Choosing moments to bound the energy of a six-site piece of the triangular lattice in the Hubbard model

The sites, with one orbital each, lie on a triangular grid:

       1
 2   3   4   5
       6

The seven nearest-neighbour bonds are 2–3–4–5, 1–3, 1–4, 3–6 and 4–6. The Hamiltonian is H = −t Σ hᵢⱼ + U Σ nᵢ↑nᵢ↓, where hᵢⱼ = Σσ (c†ᵢσ cⱼσ + h.c.) hops along a bond. Here t = −1 and U = 6, so energies are in units of |t|.

E₀ is the lowest energy of this finite lattice model with six electrons. Which of 10 families of constraints raise a lower bound on it most cheaply?

Bounds are rounded outwards (lower ones down, upper ones up), and in the table of candidates, shares between 1.5% and 2% are rounded down. Unless stated otherwise, gaps and percentages come from the printed numbers.

The one-electron levels are −1.791, −1.618, 0 (twice), 0.618 and 2.791, so six free electrons leave an open shell, with two in the two orbitals at 0, at a total of −6.82. With the interaction, the best determinant found, with Sᶻ = 1, gives E₀ ≤ −1.9319, and a Lanczos vector of spin 1 over 400 determinants gives E₀ ≤ −2.3999. Their difference, 0.4680, serves as the correlation energy.

A ground state makes the matrix ⟨A†B⟩ positive semidefinite for A, B in any list of operators, and has ⟨A†(Σnᵢ − 6)⟩ = 0, so the least ⟨H⟩ under these conditions is a lower bound. The first list has 1, cᵢσ, nᵢ, nᵢ↑nᵢ↓, cᵢ↑cᵢ↓, the spins Sᵢ and their adjoints. Averaging over spin rotations and the four permutations of the sites that preserve H leaves 52 unknown moments, and the bound is −6.7742. No state has the optimal moments found. They make site 3 empty, single and double with probabilities p₀ = 0.000, p₁ = 1.000 and p₂ = 0.000, for which Cauchy–Schwarz limits √(⟨h₁₃⟩² + ⟨h₂₃⟩² + ⟨h₃₄⟩² + ⟨h₃₆⟩²) to √(8p₁)(√p₀ + √p₂) = 0.00, yet they have √(0.855² + 1.383² + 0.590² + 0.855²) = 1.93.

At site 3 the equations of motion are
  [c₃↑, H] = c₁↑ + c₂↑ + c₄↑ + c₆↑ + 6n₃↓c₃↑,
  [n₃↓c₃↑, H] = 6n₃↓c₃↑ + (n₃↓c₁↑ − S⁻₃c₁↓ + c†₁↓c₃↑c₃↓) + (n₃↓c₂↑ − S⁻₃c₂↓ + c†₂↓c₃↑c₃↓) + (n₃↓c₄↑ − S⁻₃c₄↓ + c†₄↓c₃↑c₃↓) + (n₃↓c₆↑ − S⁻₃c₆↓ + c†₆↓c₃↑c₃↓).
They suggest some of these 10 candidates, each taken together with adjoints, spin-rotated images and i ↔ j:
- Hubbard operators: nᵢ↓cᵢ↑ on the 6 sites
- bond hops: c†ᵢσ cⱼσ′ on the 7 bonds
- spin-dressed electrons: Sᶻᵢcⱼ↑ + S⁻ᵢcⱼ↓ on the 7 bonds
- charge-dressed electrons: nᵢcⱼ↑ on the 7 bonds
- pair-dressed holes: c†ⱼ↓cᵢ↑cᵢ↓ on the 7 bonds
- spin-dressed Hubbard operators: Sᶻᵢ(nⱼ↓ − ½)cⱼ↑ + S⁻ᵢ(nⱼ↑ − ½)cⱼ↓ on the 7 bonds
- distant spin dressings: Sᶻᵢcₖ↑ + S⁻ᵢcₖ↓ on the 7 pairs i, k two bonds apart
- distant pairs: cᵢσ cₖσ′ on the 7 pairs i, k two bonds apart
- four-site density matrices: ρ ⪰ 0 on the 8 connected sets of four
- stationarity conditions: ⟨[H, A†B]⟩ = 0, true of any eigenstate, for A and B of the form cᵢ↑ or nᵢ↓cᵢ↑

Each round tries every candidate left. The table gives the share of the remaining gap that it closes, and in brackets the moments that it adds. Of those that close at least 2% and a third of the round's largest share, the best per added moment is kept. A row ends when its family is kept. We stop after six rounds. Figures for sets whose bounds aren't printed use unrounded values.

candidate | round 1 | round 2 | round 3 | round 4 | round 5 | round 6
Hubbard operators | 79% (18)
bond hops | 82% (54) | 23% (49) | 17% (37) | 3% (30) | 1% (23) | 6% (23)
spin-dressed electrons | 0% (50) | 64% (56)
charge-dressed electrons | 67% (49) | 22% (55) | 18% (71) | 26% (71) | 16% (86) | 13% (109)
pair-dressed holes | 52% (44) | 7% (56) | 11% (70) | 18% (64) | 17% (81) | 9% (104)
spin-dressed Hubbard operators | 0% (60) | 31% (56) | 30% (62) | 30% (62) | 42% (99)
distant spin dressings | 0% (48) | 26% (53) | 71% (79) | 52% (75)
distant pairs | 6% (29) | 0% (24) | 41% (24)
four-site density matrices | 96% (1878) | 90% (1860) | 92% (1804) | 87% (1788) | 83% (1736) | 87% (1645)
stationarity conditions | 0% (19) | <0.1% (14) | 1% (14) | 1% (14) | 1.5% (14) | 1.6% (14)

round | added | moments | largest block | seconds for the kept set | E₀ ≥ | gap/correlation energy
1 | Hubbard operators | 70 | 6 | 0.03 | −3.2972 | 192%
2 | spin-dressed electrons | 126 | 11 | 0.06 | −2.7226 | 69%
3 | distant pairs | 150 | 11 | 0.07 | −2.5915 | 41%
4 | distant spin dressings | 225 | 16 | 0.1 | −2.4921 | 20%
5 | spin-dressed Hubbard operators | 324 | 21 | 0.2 | −2.4538 | 12%
6 | four-site density matrices | 1969 | 21 | 9.1 | −2.4071 | 1.5%

The spin-dressed electrons work together with the Hubbard operators: they raise the bound by under 0.001 in round 1, but by 0.5746 in round 2. Once the Hubbard operators are in, the gain from four-site density matrices falls from 4.188 to 0.804. Leaving one family out of the final set multiplies its gap by 4.4 (Hubbard operators), 5.7 (spin-dressed electrons), 1.00 (distant pairs), 1.76 (distant spin dressings), 2.2 (spin-dressed Hubbard operators) and 7.5 (four-site density matrices).

Here are some uncertified moments of the optima found, beside the symmetry-averaged trial state's. Spin correlations are left out where the energy needn't fix them yet.

moment | round 1 | round 2 | round 6 | trial state
⟨n₁⟩ | 0.997 | 1.005 | 1.015 | 1.015
⟨n₂⟩ | 0.995 | 0.993 | 0.990 | 0.991
⟨n₃⟩ | 1.008 | 1.001 | 0.995 | 0.994
⟨n₁↑n₁↓⟩ | 0.039 | 0.048 | 0.052 | 0.052
⟨n₂↑n₂↓⟩ | 0.028 | 0.035 | 0.034 | 0.034
⟨n₃↑n₃↓⟩ | 0.089 | 0.087 | 0.076 | 0.076
⟨h₁₃⟩ | −0.701 | −0.631 | −0.576 | −0.575
⟨h₂₃⟩ | −0.881 | −0.911 | −0.901 | −0.901
⟨h₃₄⟩ | −0.602 | −0.417 | −0.243 | −0.238
⟨S₁·S₃⟩ | – | −0.294 | −0.239 | −0.241
⟨S₂·S₃⟩ | – | −0.481 | −0.470 | −0.471
⟨S₃·S₄⟩ | – | 0.004 | 0.051 | 0.055

The mean occupations per one-electron orbital, each rounded on its own, are:

level | round 1 | round 2 | round 6 | trial state
−1.791 | 1.731 | 1.716 | 1.662 | 1.663
−1.618 | 1.680 | 1.641 | 1.528 | 1.524
0.000 | 0.951 | 0.960 | 1.002 | 1.002
0.618 | 0.581 | 0.485 | 0.530 | 0.530
2.791 | 0.105 | 0.238 | 0.277 | 0.279

With the multipliers checked in interval arithmetic, the families kept give −2.4071 ≤ E₀ ≤ −2.3999. For other values of U, here is the bracket with the first list and Hubbard operators, and the share of it that one more family closes. Families that would need 1800 moments or more in the original model are left out.

U | −8 | −2 | 1 | 2 | 4 | 8 | 16
E₀ ≤ | −26.081 | −10.876 | −5.638 | −4.650 | −3.240 | −1.882 | −0.990
E₀ ≥ | −26.776 | −11.226 | −5.889 | −5.140 | −4.043 | −2.763 | −1.621
bond hops | 23% | 5% | 1% | 6% | 17% | 25% | 26%
spin-dressed electrons | 15% | 23% | 58% | 58% | 59% | 68% | 75%
charge-dressed electrons | 53% | 41% | 12% | 17% | 21% | 22% | 18%
pair-dressed holes | 32% | 29% | 10% | 9% | 7% | 7% | 5%
spin-dressed Hubbard operators | 13% | 21% | 11% | 14% | 23% | 41% | 69%
distant spin dressings | 4% | 20% | 55% | 46% | 33% | 21% | 10%
distant pairs | 0% | 0% | 0% | 0% | 0% | 0% | 0%
stationarity conditions | 0.2% | 0.2% | 0% | <0.1% | <0.1% | <0.1% | 0%